The first gap of a non-separable three-dimensional optical lattice, without searching the zone

An atom in the infinite continuum has H = −(∂x² + ∂y² + 2∂z²) + V, of period 2π in each coordinate, with

V = −0.6 C₁ − 0.6 C₂ − 0.6 C₃ + 0.6 C₄ + 0.3 C₅ − 0.6 C₆
C₁ = cos x
C₂ = cos y
C₃ = cos z
C₄ = cos 2x
C₅ = cos y cos z
C₆ = cos 2x cos y

All quantities are dimensionless, and Eₙ(k) is the nth Bloch level. Bound Δ = min E₂(k) − max E₁(k).

Bounds are rounded outwards (lower ones down, upper ones up). Percentages and bounds on Δ come from the printed numbers.

First compare with separable potentials. For factors in [−1, 1], a product falls short of 1 by at most the sum of their shortfalls, and is at most the mean of their squares. Both bounds are exact at the origin:

−1 + cos y + cos z ≤ C₅ ≤ 1/2 + (1/4) cos 2y + (1/4) cos 2z
−1 + cos 2x + cos y ≤ C₆ ≤ 1/2 + (1/4) cos 4x + (1/4) cos 2y
V ≥ V₋ = −0.6 − 0.6 cos x + 0.6 cos 2x − 0.15 cos 4x − 0.3 cos y − 0.15 cos 2y − 0.3 cos z
V ≤ V₊ = 0.75 − 0.6 cos x − 1.2 cos y + 0.075 cos 2y − 0.6 cos z + 0.075 cos 2z

Their bands are sums of one-dimensional bands, whose edges are periodic or antiperiodic levels. Leaving out the constants:

axis | V₋: band 1 starts above | V₋: band 2 starts above | V₊: band 1 ends below
x | −0.154 | 0.348 | −0.088
y | −0.051 | 0.395 | −0.467
z | −0.023 | 0.644 | 0.185

So E₁ ≤ 0.75 − 0.088 − 0.467 + 0.185 = 0.38 and, exciting along y, E₂ ≥ −0.6 − 0.154 + 0.395 − 0.023 = −0.382. These bounds overlap, so they don't decide whether there is a gap.

Next put walls at x, y, z = ±π. Every Bloch state is allowed by free (Neumann) walls, and every state within hard (Dirichlet) walls obeys any Bloch condition. So at all k, E₂ is at least the second free level N₂, and E₁ at most the first hard level D₁. The box's states separate by parity. Term by term V ≥ −(0.6×1 + 0.6×1 + 0.6×1 + 0.6×1 + 0.3×1 + 0.6×1) = −3.3, and subdividing the cell proves V ≥ v = −1.54.

The factor cosⁿ(x/2) vanishes on the walls, and has ⟨−∂x²⟩ = n²/(8n − 4) and ⟨cos hx⟩ = n!²/[(n − h)!(n + h)!]. The product with n = 1, 1 and 1 has kinetic energy 1/4 + 1/4 + 1/2, and ⟨C₁⟩ = 1/2, ⟨C₂⟩ = 1/2, ⟨C₃⟩ = 1/2, ⟨C₄⟩ = 0, ⟨C₅⟩ = 1/4 and ⟨C₆⟩ = 0. So D₁ ≤ 0.175.

N₂ is the least of the second all-even free level and the other parities' lowest ones.

In large bases of sines and cosines, Ritz's method and a Schur complement, with V ≥ −1.54 on the omitted functions, give:

walls | first function | its energy | lowest level | second level
free | 1 | 0 | [−0.371, −0.370] | [0.772, 0.773]
free | sin(z/2) | 0.8 | [0.398, 0.399] | –
free | sin(y/2) | 0.55 | [0.193, 0.194] | –
free | sin(x/2) | 0.55 | [0.19083, 0.19084] | –
free | sin(y/2) sin(z/2) | 1.425 | [1.128, 1.129] | –
free | sin(x/2) sin(z/2) | 1.35 | [0.977, 0.978] | –
free | sin(x/2) sin(y/2) | 1.1 | [0.645, 0.646] | –
free | sin(x/2) sin(y/2) sin(z/2) | 1.975 | [1.590, 1.591] | –
hard | cos(x/2) cos(y/2) cos(z/2) | 0.175 | [0.11973, 0.11974] | –

So N₂ ≥ 0.19083, from the sin(x/2) level, D₁ ≤ 0.11974, and Δ ≥ 0.07109. Conversely, E₂ ≤ 0.19084 at k = (1/2, 0, 0) and E₁ ≥ 0.11973 at (1/2, 1/2, 1/2), so Δ ≤ 0.07111. Reflected in the walls, a box's states are Bloch states, and here the walls lose nothing within the precision. Smaller bases, with at least one function for each level, fall short of that upper bound on Δ as follows.

kinetic energy up to | free functions | N₂ ≥ | D₁ ≤ | Δ ≥ | relative shortfall | time
1 | 10 | −0.57 | 0.18 | −0.75 | 1155% | 74 ms
2.5 | 26 | 0.12 | 0.18 | −0.06 | 184% | 0.1 s
5 | 59 | 0.1883 | 0.1241 | 0.0642 | 9.7% | 28 ms
10 | 138 | 0.19067 | 0.11983 | 0.07084 | 0.38% | 32 ms
20 | 343 | 0.19083 | 0.11974 | 0.07109 | 0.028% | 62 ms

Moving one pair of walls to 0 and 2π gives N₂ ≥ −0.29 and D₁ ≤ 0.634 for x; N₂ ≥ −0.283 and D₁ ≤ 0.522 for y; N₂ ≥ −0.067 and D₁ ≤ 0.533 for z. Each of these fails to separate the bands.